Building a superpotential for a potential that changes its power in two dimensions, one function at a time

In the continuum in two dimensions, H = −∇² + V(r) (ħ = 1, mass ½), with V(r) = 0.5r√(1 + r²). Bound the lowest level E with m = 0 and with |m| = 2 by factorizing H. Errors are relative to the kinetic energy.

Bounds are rounded outwards (lower ones down, upper ones up). Errors come from the printed numbers, unless stated otherwise.

For m = 0 and any φ(r), let A = d/dr − 1/(2r) + φ. On reduced radial functions H = A†A + L, where L = V + φ′ + φ/r − φ², so E ≥ inf L (Barta), as A†A ≥ 0. If the solution of Au = 0 has a finite norm and energy, it gives the upper bound ⟨L⟩. Maximizing inf L is a convex problem. Of 33 candidate terms, each step adds the one that does best and can be rounded and proved in interval arithmetic, with near ties going to the shorter formula. A few of the others, picked by rank, are compared with it, using unrounded and uncertified optima. The tables give each step's bounds, L at a few radii, and the time to round and prove the lower bound. Errors are measured from the middle of the node count's interval.

1. Alone, r/(25 + r²) leaves an error of 11%. Using r/√(25 + r²) instead would make it about the same, and using r e^(−0.04r²) instead would make it about the same. With φ = 19.1r/(25 + r²), L = 0.5r√(1 + r²) + 38.2/(25 + r²) − 403.01r²/(25 + r²)² ≥ 1.528, tightest at r ≈ 0 and 1.5. Here u = √r (25 + r²)^(−9.55).
2. Adding r e^(−5r) removes 34% of the error. That gain would be 97% as large with r e^(−4r²), 84% with √(5 + r) and under 1% with 1/r. With φ = 18.2r/(25 + r²) + 0.07r e^(−5r), L = 0.5r√(1 + r²) + 36.4/(25 + r²) − 367.64r²/(25 + r²)² + 0.14e^(−5r) − 0.35r e^(−5r) − 2.548r²e^(−5r)/(25 + r²) − 0.0049r²e^(−10r) ≥ 1.555, tightest at r ≈ 0.19 and 1.2. Here u = √r (25 + r²)^(−9.1) exp(0.0028e^(−5r) + 0.014r e^(−5r)).
3. Adding r removes 65% of the error. That gain would be 97% as large with r/√(25 + r²), under 1% with √(2 + r) and under 1% with a constant. With φ = 6r/(25 + r²) + 0.2r e^(−5r) + 0.497r, L = 0.994 − 0.247009r² + 0.5r√(1 + r²) + 12/(25 + r²) − 5.964r²/(25 + r²) − 48r²/(25 + r²)² + 0.4e^(−5r) − r e^(−5r) − 0.1988r²e^(−5r) − 2.4r²e^(−5r)/(25 + r²) − 0.04r²e^(−10r) ≥ 1.589, tightest at r ≈ 0.38 and 1.6.
4. Adding r/√(0.25 + r²) removes 97% of the error. That gain would be 99% as large with r e^(−2r). With φ = −0.25r/(25 + r²) + 0.035r e^(−5r) + 0.7058r + 0.03648r/√(0.25 + r²), φ′ = 0.25(5 + r)(r − 5)/(25 + r²)² + 0.035(1 − 5r)e^(−5r) + 0.7058 + 0.07296/(1 + 4r²)^(3/2) and L ≥ 1.60661, tightest at r ≈ 0.56 and 1.6.

A validated node count gives 1.607120847 < E < 1.607120849, with a kinetic energy near 0.722.
step | lower | error | upper | error | L(0.08) | L(0.47) | L(0.98) | L(1.6) | L(3) | time
1 | 1.528 | 11% | 1.6122 | 0.70% | 1.564 | 1.634 | 1.583 | 1.537 | 2.729 | 20 ms
2 | 1.555 | 7.2% | 1.619 | 1.6% | 1.567 | 1.571 | 1.562 | 1.591 | 2.952 | 40 ms
3 | 1.589 | 2.5% | 1.60732 | 0.028% | 1.724 | 1.593 | 1.610 | 1.590 | 1.915 | 60 ms
4 | 1.60661 | 0.071% | 1.607120947 | 0.000014% | 1.60756 | 1.60678 | 1.60715 | 1.60662 | 1.61398 | 0.1 s

Refitting without one term multiplies the final unrounded error by 1.7 (r/(25 + r²)), 26 (r e^(−5r)), 91 (r) and 35 (r/√(0.25 + r²)).

For |m| = 2, L = V + φ′ + 5φ/r − φ².

1. Alone, r/√(25 + r²) leaves an error of 4.7%. Using r/(25 + r²) instead would make it 2.0 times as large, and using r e^(−0.04r²) instead would make it 2.4 times as large. With φ = 3.8r/√(25 + r²), L = 0.5r√(1 + r²) + 22.8/√(25 + r²) − 14.44r²/(25 + r²) − 3.8r²/(25 + r²)^(3/2) ≥ 4.375, tightest at r ≈ 2.1. Here u = r^(5/2) exp(−3.8√(25 + r²)).
2. Adding r e^(−0.04r²) removes 55% of the error. That gain would be 93% as large with r. With φ = 5.7r/√(25 + r²) − 0.4r e^(−0.04r²), L = 0.5r√(1 + r²) − 2.4e^(−0.04r²) + 0.032r²e^(−0.04r²) + 34.2/√(25 + r²) − 0.16r²e^(−0.08r²) + 4.56r²e^(−0.04r²)/√(25 + r²) − 32.49r²/(25 + r²) − 5.7r²/(25 + r²)^(3/2) ≥ 4.43, tightest at r ≈ 2.4. Here u = r^(5/2) exp(−5.7√(25 + r²) − 5e^(−0.04r²)).
3. Adding r e^(−4r²) removes 94% of the error. That gain would be 99.9% as large with e^(−2r). With φ = 6.507r/√(25 + r²) − 0.5848r e^(−0.04r²) + 0.04r e^(−4r²), φ′ = 162.675/(25 + r²)^(3/2) + 0.023392(2r² − 25)e^(−0.04r²) + 0.04(1 − 8r²)e^(−4r²) and L ≥ 4.4722, tightest at r ≈ 0.79 and 2.1.

A validated node count gives 4.47499706 < E < 4.47499707, with a kinetic energy near 2.13.
step | lower | error | upper | error | L(0.7) | L(1.4) | L(1.9) | L(2.6) | L(4) | time
1 | 4.375 | 4.7% | 4.4821 | 0.33% | 4.651 | 4.492 | 4.391 | 4.450 | 5.940 | 20 ms
2 | 4.43 | 2.1% | 4.47544 | 0.021% | 4.575 | 4.512 | 4.453 | 4.437 | 4.862 | 50 ms
3 | 4.4722 | 0.13% | 4.47499773 | 0.000031% | 4.4742 | 4.4778 | 4.4729 | 4.4751 | 4.4744 | 0.1 s

At step 3 the dual optimum (uncertified), the lowest-energy distribution that these terms can't rule out, puts probabilities 0.160, 0.817 and 0.023 at r ≈ 0.798, 2.13 and 4.23. Its ⟨r⟩ ≈ 1.97 and ⟨V⟩ ≈ 2.34 compare with the true 1.97 and 2.35.

These factorizations alone put the excitation energy between 2.8650 and 2.8684.